Rydberg blockade on a 21-site patch of the square lattice, at detuning Δ = 0.5

21 atoms sit on a square grid of spacing 1 (dots are empty):
  1  2  3  4  .
  5  6  7  8  .
  9 10 11 12 13
  . 14 15 16 17
  . 18 19 20 21
A radius of 1.2 blockades 32 pairs. No such pair may be doubly excited. In units of half the Rabi frequency, H = −Σ σˣᵢ − Δk on the allowed configurations, where k counts excited atoms and Δ = 0.5. Bound the lowest energy E₀.

Bounds, including those on Hψ/ψ, ⟨k⟩ and the cliques' levels, are rounded outwards (lower ones down, upper ones up). Widths come from the printed bounds.

Keeping the blockade only inside the cliques {1,5}, {2,6}, {3,7}, {4,8}, {9,10}, {11,12}, {13}, {14,15}, {16,17}, {18,19}, {20,21} enlarges the space, which can only lower the energy. Each clique is then a superatom whose drive grows as √size, with lowest level −(0.5 + √(0.25 + 4×2))/2 > −1.687 and −(0.5 + √(0.25 + 4×1))/2 > −1.281, so E₀ ≥ −10×1.687 − 1.281 = −18.151.

Off-diagonal elements are ≤ 0, so E₀ ≥ min Hψ/ψ for any ψ > 0 (Barta). The N(k) configurations with k excitations leave at most F(k) atoms free to be excited. Take ψ = 0.87ᵏ. Then Hψ/ψ (last column) is lowest for an excited set that leaves the most free:
k | N | such a set | its free atoms | F | −k/0.87 − 0.5k − 0.87F ≥
0 | 1 | {} | {1…21} | 21 | −18.27
1 | 21 | {1} | {3,4,6…21} | 18 | −17.31
2 | 178 | {1,9} | {3,4,6,7,8,11…21} | 16 | −17.22
3 | 794 | {1,6,9} | {3,4,8,11…21} | 14 | −17.13
4 | 2043 | {1,3,6,9} | {8,11…21} | 12 | −17.04
5 | 3140 | {1,3,6,8,9} | {11,13…21} | 10 | −16.95
6 | 2911 | {1,3,6,8,9,11} | {13,14,16…21} | 8 | −16.86
7 | 1626 | {1,3,6,8,9,11,13} | {14,16,18,19,20,21} | 6 | −16.77
8 | 544 | {1,3,6,8,9,11,13,14} | {16,19,20,21} | 4 | −16.68
9 | 110 | {1,3,6,8,9,11,13,16,21} | {14,18,19} | 3 | −17.46
10 | 14 | {1,3,6,8,9,11,13,14,16,19} | {21} | 1 | −17.37
11 | 1 | {1,3,6,8,9,11,13,14,16,19,21} | {} | 0 | −18.15
So this ψ gives E₀ ≥ −18.27. From above, ψ = 0.85ᵏ weights the rows by N×0.7225ᵏ ≈ 1, 15.2, 92.9, 299, 557, 618, 414, 167, 40.4, 5.90, 0.543, 0.0280. The unrounded weights give ⟨k⟩ ≥ 4.726, so E₀ ≤ −(0.5 + 2/0.85)⟨k⟩ ≤ −13.48.

Now let ψ be any function of k. Barta gives E₀ ≥ −16.91 if every ratio r(k) = ψ(k+1)/ψ(k) has F(k)r(k) ≤ 16.91 − 0.5k − k/r(k−1). Rounding each down:
  r(0) = 16.91/21 → 0.805
  r(1) = (16.91 − 0.5 − 1/0.805)/18 → 0.842
  r(2) = (16.91 − 1 − 2/0.842)/16 → 0.845
  r(3) = (16.91 − 1.5 − 3/0.845)/14 → 0.847
  r(4) = (16.91 − 2 − 4/0.847)/12 → 0.848
  r(5) = (16.91 − 2.5 − 5/0.848)/10 → 0.851
  r(6) = (16.91 − 3 − 6/0.851)/8 → 0.857
  r(7) = (16.91 − 3.5 − 7/0.857)/6 → 0.873
  r(8) = (16.91 − 4 − 8/0.873)/4 → 0.936
  r(9) = (16.91 − 4.5 − 9/0.936)/3 → 0.931
  r(10) = (16.91 − 5 − 10/0.931)/1 → 1.168
and finally 16.91 − 5.5 − 11/1.168 ≈ 2.0 ≥ 0. This is a tridiagonal eigenproblem with squared off-diagonals (k+1)F(k) = 21, 36, 48, 56, 60, 60, 56, 48, 36, 30, 11. Rayleigh's upper bound replaces F(k) by its mean (k+1)N(k+1)/N(k), giving 21, 2²×178/21 ≈ 33.9, 3²×794/178 ≈ 40.1, 4²×2043/794 ≈ 41.2, 5²×3140/2043 ≈ 38.4, 6²×2911/3140 ≈ 33.4, 7²×1626/2911 ≈ 27.4, 8²×544/1626 ≈ 21.4, 9²×110/544 ≈ 16.4, 10²×14/110 ≈ 12.7, 11²×1/14 ≈ 8.64.

Or each excited atom brings its own factor:
atoms | neighbours | factor | true occupation ≈
1, 21 | 1: {2,5} | 0.9 | 0.57
4, 18 | 4: {3,8} | 0.79 | 0.06
9, 13 | 9: {5,10} | 0.9 | 0.59
2, 20 | 2: {1,3,6} | 0.79 | 0.02
3, 19 | 3: {2,4,7} | 0.9 | 0.50
5, 17 | 5: {1,6,9} | 0.79 | 0.01
8, 14 | 8: {4,7,12} | 0.9 | 0.51
6, 16 | 6: {2,5,7,10} | 0.9 | 0.55
7, 15 | 7: {3,6,8,11} | 0.79 | 0.01
10, 12 | 10: {6,9,11,14} | 0.79 | 0.005
11 | 11: {7,10,12,15} | 0.9 | 0.57
Of the 11,383 configurations, none is worse than the first of these three:
  none excited, all free: −11×0.9 − 10×0.79 ≥ −17.800
  {1,3,6,8,9,11,13,14,16,19,21} excited, none free: −5.5 − 11/0.9 ≥ −17.723
  {2,4,5,7,10,12,15,17,18,20} excited, none free: −5 − 10/0.79 ≥ −17.659
So E₀ ≥ −17.800, against −18.27 with one factor.

Barta's and Rayleigh's bounds, each optimized separately, with parameters counted after symmetry and widths relative to the 8.889 that driving provably gains below −5.5:
  ψ(k), from the two tridiagonal eigenvalues (11 parameters): [−16.9033, −13.5514], 38%
  a factor per excited atom (11 parameters): [−17.7380, −14.3610], 38%
  × a function of k (21 parameters, 0.1 s): [−16.5199, −14.3656], 24%
  × a factor per free atom (32 parameters, 0.8 s): [−14.7973, −14.3859], 4.6%
  × pair factors at distance 2 in the blockade graph (54 parameters, 2 s): [−14.6358, −14.3864], 2.8%
  eigenvector (all 11,383 configurations): [−14.3891, −14.3890]

Elsewhere ψ(k) gives [−4.59, −4.36] at Δ = −4, [−14.16, −11.47] at Δ = 0, [−28.05, −25.26] at Δ = 2 and [−220.56, −220.42] at Δ = 20. For large Δ the ends approach −11Δ − 11/Δ and −11Δ − 8.64/Δ.